Density-matrix bounds for H₂BNO as the N–O bond stretches, (8e, 8o)

The model geometry is planar C2v, with these bond lengths in Å: N–O 1.17; B–N 1.33; each B–H 1.20. Angles: O–N–B 180°, H1–B–N 116°. From there N–O is set to r = 1, 1.17, 1.4, 1.7, 2, 2.3 and 2.9 Å, the pieces moving rigidly. At each point H is the Coulomb Hamiltonian of 8 electrons in the 8 natural orbitals of a ¹A₁ CASSCF/cc-pVDZ solution, with 7 inner orbitals (5 a₁, 1 b₁, 1 b₂) kept full. The orbitals are instead those of ¹B₁ at 2.9 Å. This finite model is defined by its integrals in double precision, and its lower bounds say nothing about the continuum.

Orbitals at 1.17 Å (C2v labels; main atomic weights):
1 (a₁): σ(B–N); N 2s 53%, B 2p 24%
2 (a₁): σ(N–O); O 2p 54%, N 2p 37%
3 (b₁): π(B–N); N 2p 73%, B 2p 26%
4 (b₂): in-plane π(N–O); O 2p 58%, N 2p 40%
5 (b₂): in-plane π*(N–O); N 2p 55%, O 2p 40%
6 (b₁): π*(B–N); B 2p 57%, N 2p 21%, non-valence 18%
7 (a₁): σ*(N–O); O 2p 32%, N 2s 28%, N 2p 21%
8 (a₁): σ*(B–N); B 2p 35%, B 2s 25%, N 2p 19%

E(r) is H's lowest singlet eigenvalue, in millihartree (mEh) from −155.063 hartree. The correlation energy will mean its depth below Φ, the closed-shell determinant of these orbitals with most weight in that state (or the lowest, where none has any). How do the lower bounds hold up along this path, and do MP2 or coupled cluster fall below them?

Energy bounds are rounded outwards (lower ones down, upper ones up), and MP2, CCSD and CCSD(T) energies towards E. The bounds' gaps, and the percentages that follow, come from the printed numbers.

⟨H⟩ is linear in the one- and two-electron density matrices (the moments), so its minimum under conditions that every state obeys is a lower bound, here certified in interval arithmetic. The minimizing moments are called the optimum. With annihilators a, occupations n = a†a and their total N, ⟨B†B⟩ ≥ 0 for any linear combination B of monomials aa (D), a†a† (Q) or a†a (G). For aaa (T1) or a†aa (T2), the three-electron terms cancel in ⟨B†B + BB†⟩ ≥ 0. The moments are spin-invariant, and obey the sum rules ⟨X(N − 8)⟩ = ⟨XS_z⟩ = 0 for X = 1 or a†a.

Full CI gives the trial state Ψ, which is numerically exact, so the gaps below are the lower bounds' own slack.
r | state | natural occupations | weight of Φ | correlation energy | E ≤
1 Å | ¹A₁ | 1.99 1.98 1.96 1.96 0.05 0.04 0.02 0.01 | 0.94 | 122 | −56.453
1.17 Å | ¹A₁ | 1.98 1.97 1.96 1.92 0.08 0.04 0.03 0.01 | 0.92 | 149 | −148.971
1.4 Å | ¹A₁ | 1.98 1.96 1.94 1.85 0.16 0.06 0.04 0.01 | 0.87 | 193 | −111.657
1.7 Å | ¹A₁ | 1.98 1.96 1.86 1.68 0.32 0.15 0.04 0.01 | 0.76 | 259 | −25.41
2 Å | ¹A₁ | 1.99 1.95 1.65 1.40 0.60 0.35 0.05 0.01 | 0.57 | 353 | 30.60
2.3 Å | ¹A₁ | 1.99 1.95 1.39 1.15 0.85 0.61 0.05 0.01 | 0.36 | 465 | 51.79
2.9 Å | ¹B₁ | 1.99 1.98 1.02 1.00 1.00 0.98 0.01 0.01 | < 0.01 | 181 | 35.973
At 2 Å, 2.3 Å and 2.9 Å, Φ is a poor reference. It may lie well above the Hartree–Fock determinant, which would make the relative gaps there look smaller.

Lower bounds, with each gap as a share of the correlation energy:
r | DQ | DQG | DQG+T1 | DQG+T1+T2
1 Å | −585 (433%) | −71.35 (12%) | −60.81 (3.6%) | −56.822 (0.30%)
1.17 Å | −832 (458%) | −167.49 (12%) | −155.60 (4.4%) | −149.658 (0.46%)
1.4 Å | −999 (460%) | −135.5 (12%) | −122.07 (5.4%) | −113.176 (0.79%)
1.7 Å | −1240 (469%) | −56.8 (12%) | −40.13 (5.7%) | −28.41 (1.2%)
2 Å | −1392 (403%) | −1.5 (9.1%) | 15.45 (4.3%) | 27.54 (0.87%)
2.3 Å | −1481 (330%) | 20.3 (6.8%) | 37.46 (3.1%) | 49.55 (0.48%)
2.9 Å | −1250 (710%) | 18.15 (9.8%) | 28.54 (4.1%) | 35.589 (0.21%)
mean seconds | 0.09 | 0.2 | 0.4 | 2.3

Next is the DQG optimum, uncertified. An eigenvalue is the least value of a condition's mean square over B with coefficients of norm 1 (– if above −10⁻⁵). At 2.3 Å another singlet is so close that the optimum may resemble a mixture of states.
r | DQG gap | largest difference from Ψ's occupations | T1 eigenvalue | T2 eigenvalue | gap closed by T1
1 Å | 14.897 | 0.0058 | −0.0060 | −0.0092 | 71%
1.17 Å | 18.519 | 0.011 | −0.0072 | −0.011 | 64%
1.4 Å | 23.843 | 0.017 | −0.012 | −0.017 | 56%
1.7 Å | 31.39 | 0.031 | −0.027 | −0.040 | 53%
2 Å | 32.1 | 0.072 | −0.044 | −0.062 | 53%
2.3 Å | 31.49 | 0.17 | −0.060 | −0.097 | 54%
2.9 Å | 17.823 | 0.040 | −0.021 | −0.032 | 58%

At 1.17 Å, Ψ has the leading weights |22220000⟩ 0.922, |22202000⟩ 0.030, |22020200⟩ 0.012 (digits are occupations of that point's natural orbitals, in order). The DQG optimum violates T2, for example on orbitals 3 [π(B–N)], 4 [in-plane π(N–O)], 5 [in-plane π*(N–O)] and 6 [π*(B–N)]. Take B₁ = a†₄↓a₃↓a₃↑ and B₂ = a†₅↑a₆↑a₃↑ (braces are anticommutators).
rounded mean of | Ψ | DQG
{B₁†, B₁} = n₃↑n₃↓(1−n₄↓) + (1−n₃↑)(1−n₃↓)n₄↓ = n₄↓ + n₃↑n₃↓ − n₃↑n₄↓ − n₃↓n₄↓ | 0.0507 | 0.0518
{B₂†, B₂} = n₃↑(1−n₅↑)n₆↑ + (1−n₃↑)n₅↑(1−n₆↑) | 0.0019 | 0.0002
{B₁†, B₂} = [n₃↑ + (1−n₃↑)]a†₃↓a†₅↑a₆↑a₄↓ = a†₃↓a†₅↑a₆↑a₄↓ | 0.0061 | 0.0124
In the last column the cross term's size exceeds the Cauchy–Schwarz limit √(0.0518×0.0002) = 0.0032. For B = B₁ − 3B₂, ⟨B†B + BB†⟩ = 0.0518 + 9×0.0002 − 6×0.0124 = −0.0208, against 0.0312 in Ψ. Alone, this 2×2 block gives E ≥ −167.34, closing 0.8% of the gap.

That optimum also violates T1, for example on orbitals 3 [π(B–N)], 4 [in-plane π(N–O)], 5 [in-plane π*(N–O)] and 6 [π*(B–N)]. Take B₁ = a₅↑a₃↓a₃↑ and B₂ = a₆↑a₄↓a₃↑.
rounded mean of | Ψ | DQG
{B₁†, B₁} = n₃↑n₃↓n₅↑ + (1−n₃↑)(1−n₃↓)(1−n₅↑) = 1 − n₃↑ − n₃↓ − n₅↑ + n₃↑n₃↓ + n₃↑n₅↑ + n₃↓n₅↑ | 0.0511 | 0.0503
{B₂†, B₂} = n₃↑n₄↓n₆↑ + (1−n₃↑)(1−n₄↓)(1−n₆↑) | 0.0017 | 0.0005
{B₁†, B₂} = [n₃↑ + (1−n₃↑)]a†₃↓a†₅↑a₆↑a₄↓ = a†₃↓a†₅↑a₆↑a₄↓ | 0.0061 | 0.0124
In the last column the cross term's size exceeds the Cauchy–Schwarz limit √(0.0503×0.0005) = 0.0050. For B = B₁ − 3B₂, ⟨B†B + BB†⟩ = 0.0503 + 9×0.0005 − 6×0.0124 = −0.0196, against 0.0298 in Ψ. Alone, this 2×2 block gives E ≥ −167.43, closing 0.3% of the gap.

At 2 Å, where the DQG gap is largest in mEh, Ψ has the leading weights |22220000⟩ 0.565, |22202000⟩ 0.181, |22111100⟩ 0.094. The DQG optimum violates T2, for example on orbitals 3 [σ(N–O)], 4 [in-plane π(N–O)], 5 [in-plane π*(N–O)] and 6 [σ*(N–O)]. Take B₁ = a†₅↓a₆↑a₃↑ and B₂ = a†₃↓a₄↑a₃↑.
rounded mean of | Ψ | DQG
{B₁†, B₁} = n₃↑(1−n₅↓)n₆↑ + (1−n₃↑)n₅↓(1−n₆↑) = n₅↓ − n₃↑n₅↓ + n₃↑n₆↑ − n₅↓n₆↑ | 0.005 | −0.002
{B₂†, B₂} = n₃↑(1−n₃↓)n₄↑ + (1−n₃↑)n₃↓(1−n₄↑) | 0.007 | −0.002
{B₁†, B₂} = [n₃↑ + (1−n₃↑)]a†₃↓a†₆↑a₅↓a₄↑ = a†₃↓a†₆↑a₅↓a₄↑ | −0.001 | 0.011
The last column's −0.002 for B₁ is already impossible, and the cross term makes it worse. For B = B₁ − B₂, ⟨B†B + BB†⟩ = −0.002 − 0.002 − 2×0.011 = −0.026, against 0.014 in Ψ. Alone, this 2×2 block gives E ≥ −1.3, closing 0.6% of the gap.

That optimum also violates T1, for example on orbitals 4 [in-plane π(N–O)], 5 [in-plane π*(N–O)] and 6 [σ*(N–O)]. Take B₁ = a₆↓a₆↑a₅↑ and B₂ = a₅↑a₄↓a₄↑.
rounded mean of | Ψ | DQG
{B₁†, B₁} = n₅↑n₆↑n₆↓ + (1−n₅↑)(1−n₆↑)(1−n₆↓) = 1 − n₅↑ − n₆↑ − n₆↓ + n₅↑n₆↑ + n₅↑n₆↓ + n₆↑n₆↓ | 0.636 | 0.656
{B₂†, B₂} = n₄↑n₄↓n₅↑ + (1−n₄↑)(1−n₄↓)(1−n₅↑) | 0.003 | 0.001
{B₁†, B₂} = [n₅↑ + (1−n₅↑)]a†₆↑a†₆↓a₄↓a₄↑ = a†₆↑a†₆↓a₄↓a₄↑ | −0.042 | −0.087
In the last column the cross term's size exceeds the Cauchy–Schwarz limit √(0.656×0.001) = 0.026. For B = B₁ + 5B₂, ⟨B†B + BB†⟩ = 0.656 + 25×0.001 − 10×0.087 = −0.189, against 0.291 in Ψ. Alone, this 2×2 block gains next to nothing.

At 2.9 Å, Ψ has the leading weights |22211000⟩ 0.381, |22011200⟩ 0.358, |22111100⟩ 0.246. The DQG optimum violates T1, for example on orbitals 3 [in-plane π(N–O)], 4 [π(B–N)] and 6 [in-plane π*(N–O)]. Take B₁ = a₆↓a₆↑a₄↑ and B₂ = a₆↓a₄↑a₃↑.
rounded mean of | Ψ | DQG
{B₁†, B₁} = n₄↑n₆↑n₆↓ + (1−n₄↑)(1−n₆↑)(1−n₆↓) = 1 − n₄↑ − n₆↑ − n₆↓ + n₄↑n₆↑ + n₄↑n₆↓ + n₆↑n₆↓ | 0.375 | 0.328
{B₂†, B₂} = n₃↑n₄↑n₆↓ + (1−n₃↑)(1−n₄↑)(1−n₆↓) | 0.042 | 0.050
{B₁†, B₂} = −[n₄↑n₆↓ − (1−n₄↑)(1−n₆↓)]a†₆↑a₃↑ = (1 − n₄↑ − n₆↓)a†₆↑a₃↑ | −0.124 | −0.141
In the last column the cross term's size exceeds the Cauchy–Schwarz limit √(0.328×0.050) = 0.128. For B = B₁ + 2B₂, ⟨B†B + BB†⟩ = 0.328 + 4×0.050 − 4×0.141 = −0.036, against 0.047 in Ψ. Alone, this 2×2 block gives E ≥ 18.17, closing 0.1% of the gap.

MP2, CCSD (iterated from the CISD amplitudes) and CCSD(T) are floating-point values for the same H, on the restricted Hartree–Fock solution that Φ relaxes to. A value below a lower bound is marked with the first rung that shows it. A – means that the method was not run, the reference being too poor, or did not converge. Unmarked values lie above E.
r | HOMO–LUMO gap (hartree) | MP2 | CCSD | CCSD(T)
1 Å | 0.79 | −38.2 | −55.74 | −56.11
1.17 Å | 0.69 | −129.5 | −147.38 | −148.22
1.4 Å | 0.60 | −88.5 | −106.8 | −109.89
1.7 Å | 0.52 | 79.6 | −8.4 | −30.9 < DQG+T1+T2
2 Å | 0.54 | 146.6 | 47.4 | 26.0 < DQG+T1+T2
2.3 Å | 0.54 | 161.6 | – | –
2.9 Å | – | – | – | –
CCSD(T) is below this H's exact energy at 1.7 Å and 2 Å, at 1.7 Å by at least −28.41 − (−30.9) = 2.49 mEh (0.96% of the correlation energy).

One point's lower bound and another's upper bound enclose E(2.9 Å) − E(1.17 Å), which the trial energies put at 184.944.
conditions | at least | at most | width over that
DQG | 18.15 − (−148.971) = 167.121 | 35.973 − (−167.49) = 203.463 | 20%
DQG+T1 | 28.54 − (−148.971) = 177.511 | 35.973 − (−155.60) = 191.573 | 7.6%
DQG+T1+T2 | 35.589 − (−148.971) = 184.56 | 35.973 − (−149.658) = 185.631 | 0.58%
DQG proves that 1.17 Å is the lowest of these points in this orbital space, whereas DQ cannot rule out 1 Å, 1.4 Å, 1.7 Å, 2 Å, 2.3 Å or 2.9 Å.